Temple and Schur bounds for Cr₃CuNi as a 5-site fragment of the triangular lattice

Site 1 is Cu²⁺ (s = 1/2); site 2 is Ni²⁺ (s = 1); sites 3, 4, 5 are Cr³⁺ (s = 3/2). H = Σ J Sᵢ·Sⱼ over 6 bonds (model values, cm⁻¹):
J = 40 on 1–2
J = 12 on 2–3, 2–4
J = 10 on 3–5, 4–5
J = 8 on 3–4
Bound E(S), the lowest energy of total spin S, and find the ground state's spin.

Bounds are rounded outwards (lower ones down, upper ones up), and the terms of Schur's sum are rounded up. Errors and differences come from the printed numbers.

With S(…) summing spins, H is H₀ = 40 S₁·S₂ + 8 S₃·S₄ + 10 S(1,2,5)·S(3,4) plus V = −10 S₁·S₃ − 10 S₁·S₄ + 2 S₂·S₃ + 2 S₂·S₄. If S(1,2), S(1,2,5) and S(3,4) have spins a, b and c, H₀ has Kambe's levels ε = 20 a(a+1) − 5 b(b+1) − c(c+1) + 5 S(S+1) − 85. Piece by piece,
  2 S₂·S(3,4) ≥ −2×1×(3 + 1) = −8
  −10 S₁·S₃ ≥ −10×(1/2)×(3/2) = −7.5
  −10 S₁·S₄ ≥ −10×(1/2)×(3/2) = −7.5
So V ≥ −8 − 7.5 − 7.5 = −23.

By Weyl, a sector's nth level is at least its nth ε − 23; ρ is this bound for n = 2. Its first Kambe state has ⟨H⟩ = η ≥ E, where each bond of V adds J × projection factors × the dot product of the groups it joins. V's squared elements w to other states follow from 6j symbols, and only nonzero ones are listed. Temple gives E ≥ η − Σw/(ρ − η) if η < ρ. The Schur complement gives E ≥ L if L < ρ and Σ w/(ε − 23 − L) ≤ η − L.

S = 0, 6 multiplets: (a, b, c) = (1/2, 2, 2) at ε = −106, (1/2, 1, 1) at −82, (3/2, 3, 3) at −82, (3/2, 2, 2) at −46, …
  η = −106 − 10×(−1/12)×(1/2)×(−6) − 10×(−1/12)×(1/2)×(−6) + 2×(1/3)×(1/2)×(−6) + 2×(1/3)×(1/2)×(−6) = −115, and ρ = −105.
  To (3/2, 2, 2) at −46: w = (−10 − 10 − 2 − 2)²×1/4 = 144
  Temple: E ≥ −115 − 144/10 ≥ −129.40, worse than Weyl's −129.
  Schur: L = −117.95 works, as 144/48.95 ≤ 2.942 ≤ 2.95.

S = 1, 15 multiplets: (a, b, c) = (1/2, 2, 3) at ε = −102, (1/2, 2, 2) at −96, (1/2, 2, 1) at −92, (1/2, 1, 2) at −76, …
  η = −102 − 10×(−1/12)×(1/2)×(−8) − 10×(−1/12)×(1/2)×(−8) + 2×(1/3)×(1/2)×(−8) + 2×(1/3)×(1/2)×(−8) = −114, and ρ = −119.
  To (3/2, 3, 3) at −72: w = (−10 − 10 − 2 − 2)²×1/9 = 64
  To (3/2, 2, 3) at −42: w = (−10 − 10 − 2 − 2)²×4/9 = 256
  Temple fails, as η ≥ ρ.
  Schur: L = −121.03 works, as 64/26.03 + 256/56.03 ≤ 2.459 + 4.569 = 7.028 ≤ 7.03.

Diagonalization certifies −116.87322 ≤ E(0) ≤ −116.87321. Errors from that upper end, relative to η − E ≈ −115 + 116.87321 = 1.87321, with Schur and Ritz keeping the lowest Kambe states exactly:
  Weyl: ≥ −129 (647%)
  Temple: ≥ −129.40 (669%)
  1 to 3 states: ≥ −117.95 (57%), ≤ −115 (100%)
  5 states: ≥ −116.87322 (<0.01%), ≤ −116.87321 (<0.01%)
Second-order perturbation theory, −115 − 144/60 ≈ −117.40, is too low by 28% of η − E.

For other spins Weyl gives E(2) ≥ −105 from (1/2, 2, 3), E(3) ≥ −75 from (1/2, 2, 3), E(4) ≥ −35 from (1/2, 2, 3), and no less for the rest. That leaves S = 0 and 1 open. With every sector diagonalized, E(1) ≤ −118.265 and any other spin has E ≥ −116.87322, so 1 is lowest, by at least 1.39178 cm⁻¹.